Moment hierarchy for the transverse-field Ising ferromagnet on a bond-depleted simple cubic lattice, J = (−0.5, −1, −0.2), h = 1.5

Spins 1/2 with Pauli matrices X, Y, Z sit on an infinite simple cubic lattice with 1/3 of its bonds removed. Its 3D cell has four sites (A1 to A4), and A3(0,0,1) is A3 shifted by (0,0,1) cells. Each cell's eight bonds form three symmetry classes:
class 1, J₁ = −0.5: A1–A3, A1–A3(0,0,1), A2–A4, A2–A4(0,0,1) (making chains)
class 2, J₂ = −1: A1–A2, A3–A4 (making dimers)
class 3, J₃ = −0.2: A1–A4(−1,−1,0), A2–A3(0,1,1) (making dimers)
H = Σ J ZᵢZⱼ − h Σ Xᵢ counts each bond once, with h = 1.5. Bound the ground-state energy per site, e.

Bounds and proved ranges are rounded outwards (lower ends down, upper ends up), and a tiny safety margin can shift even round values. Gaps and percentages come from the printed numbers.

Let z₁, z₂, z₃ be the means of ⟨ZZ⟩ over each class and x that of ⟨X⟩ over the sites. Then e = −0.5 z₁ − 0.5 z₂ − 0.1 z₃ − 1.5 x. A site's X term anticommutes with its half of its bonds, of norm 1.1. Their squares add, so e ≥ −√(1.5² + 1.1²) ≥ −1.8602.

Any state bounds e from above. These repeat a unit along the given cell vectors, perhaps with commuting or disjoint gates on top, so that interval arithmetic can evaluate them on the infinite lattice.
optimized unit | repeated by | e ≤
four unentangled spins | (1,0,0) (0,1,0) (0,0,1) | −1.6113
four spins with 8 commuting gates exp(−iθSᶻSᶻ), one a bond, in local axes | (1,0,0) (0,1,0) (0,0,1) | −1.6416
one 16-site cluster | (2,0,−2) (1,0,1) (0,1,0) | −1.6448
one 16-site cluster joined by one 4-site gate | (2,0,−2) (1,0,1) (0,1,0) | −1.6475

The matrix ⟨P†Q⟩ over any list of operators is positive semidefinite in every state. A ground state averaged over symmetries keeps its energy, so entries can be equated under translations and 8 point operations, and many vanish or coincide by spin symmetries and time reversal. Optimizing over the remaining entries, or moments, is a semidefinite program, whose dual certificate is verified in interval arithmetic. The list is centred on A1, with 1 included, and reach is the sum of an operator's sites' distances from the centre, in bonds. For example, with A1, A3, A2, A4(−1,−1,0) as sites 0 to 3, the matrix's real part includes
P \ Q | Z₀ | Z₁ | Z₂ | Z₃ | iY₀
Z₀ | 1 | z₁ | z₂ | z₃ | x
Z₁ | z₁ | 1 | ⟨Z₁Z₂⟩ | ⟨Z₁Z₃⟩ | 0
Z₂ | z₂ | ⟨Z₁Z₂⟩ | 1 | ⟨Z₂Z₃⟩ | 0
Z₃ | z₃ | ⟨Z₁Z₃⟩ | ⟨Z₂Z₃⟩ | 1 | 0
iY₀ | x | 0 | 0 | 0 | 1

rung | operators added (how many) | moments | e ≥ | relative gap to −1.6475 | uncertified z₁, z₂, z₃, x | seconds
1 | X, Y, Z to reach 1 (15); H's own bond strings to reach 1 (4) | 29 | −1.7211 | 4.5% | 0.49, 0.54, 0.45, 0.77 | <0.1
2 | X, Y, Z to reach 2 (45) | 113 | −1.6829 | 2.1% | 0.46, 0.53, 0.38, 0.77 | <0.1
3 | other Pauli strings on bonds to reach 1 (32) | 222 | −1.6692 | 1.3% | 0.41, 0.49, 0.34, 0.79 | <0.1
4 | products of spins two steps apart to reach 2 (144) | 1018 | −1.6649 | 1.1% | 0.39, 0.47, 0.32, 0.80 | 0.9
5 | three-spin products to reach 2 (162) | 1059 | −1.6640 | 1.0% | 0.39, 0.47, 0.31, 0.80 | 1
6 | H's own bond strings to reach 5 (44) | 2584 | −1.6633 | 0.96% | 0.38, 0.47, 0.31, 0.81 | 8
Three-spin products live on connected triples.

Starting from rung 5's −1.6640, each group of operators is either dropped or extended by one shell:
operators | e ≥ if dropped | next reach (how many) | moments | e ≥ if extended
X, Y, Z | −1.6642 | not run | – | –
H's own bond strings | −1.6641 | 3 (16) | 1408 | −1.6636
other Pauli strings on bonds | −1.6642 | not run | – | –
products of spins two steps apart | −1.6655 | not run | – | –
three-spin products | −1.6649 | not run | – | –
Dropping products of spins two steps apart costs most, 0.0015 or 9.1% of that rung's gap. Adding other Pauli strings on bonds gained 0.0137 at first, but only 0.0002 of that is lost by dropping them now.

Rung 6 raises the −1.8602 found by hand to −1.6633, with a separate certificate that isn't printed. So −1.6633 ≤ e ≤ −1.6475, which is 0.0362 to 0.0520 below the unentangled state's −1.6113. Quantum Monte Carlo on 1024 sites at temperature 1/10 gives an uncertified −1.6497 ± 0.0005, 86% of the way from the lower bound to the upper. Minimizing and maximizing a mean under rung 5 and e ≤ −1.6475 bounds it too.
symmetry-averaged mean | rung 6, uncertified | best trial state | proved range
z₁ | 0.382 | 0.391 | 0.191 to 0.577
z₂ | 0.468 | 0.478 | 0.294 to 0.631
z₃ | 0.306 | 0.283 | not run
x | 0.805 | 0.790 | 0.666 to 0.916
ZZ on A1–A4 (2 steps) | 0.347 | not run | 0.141 to 0.559
ZZ on A1–A1(0,0,1) (2 steps) | 0.316 | not run | 0.043 to 0.552
ZZ on A1–A3(−1,0,0) (3 steps) | 0.346 | not run | −0.413 to 0.587
ZZ on A1–A2(0,0,1) (3 steps) | 0.317 | not run | not run
ZZ on A1–A1(1,0,0) (4 steps) | 0.408 | not run | not run

At other values of h, rung 5 and a state with commuting gates, its repeating unit and angles chosen afresh for each row, give these bounds, beside the rung's uncertified means:
h | e ≥ | e ≤ | relative gap | z₁ | z₂ | z₃ | x | ZZ on A1–A4
0 | −1.1001 | −1.0999 | 0.018% | 1.00 | 1.00 | 1.00 | 0.00 | 1.00
0.5 | −1.1574 | −1.1571 | 0.026% | 0.95 | 0.95 | 0.95 | 0.23 | 0.95
1 | −1.3373 | −1.3332 | 0.31% | 0.76 | 0.77 | 0.74 | 0.50 | 0.75
2 | −2.1064 | −2.0919 | 0.69% | 0.18 | 0.28 | 0.09 | 0.93 | 0.13
2.5 | −2.5815 | −2.5747 | 0.26% | 0.12 | 0.21 | 0.05 | 0.96 | 0.07
3.5 | −3.5565 | −3.5541 | 0.068% | 0.08 | 0.15 | 0.03 | 0.98 | 0.03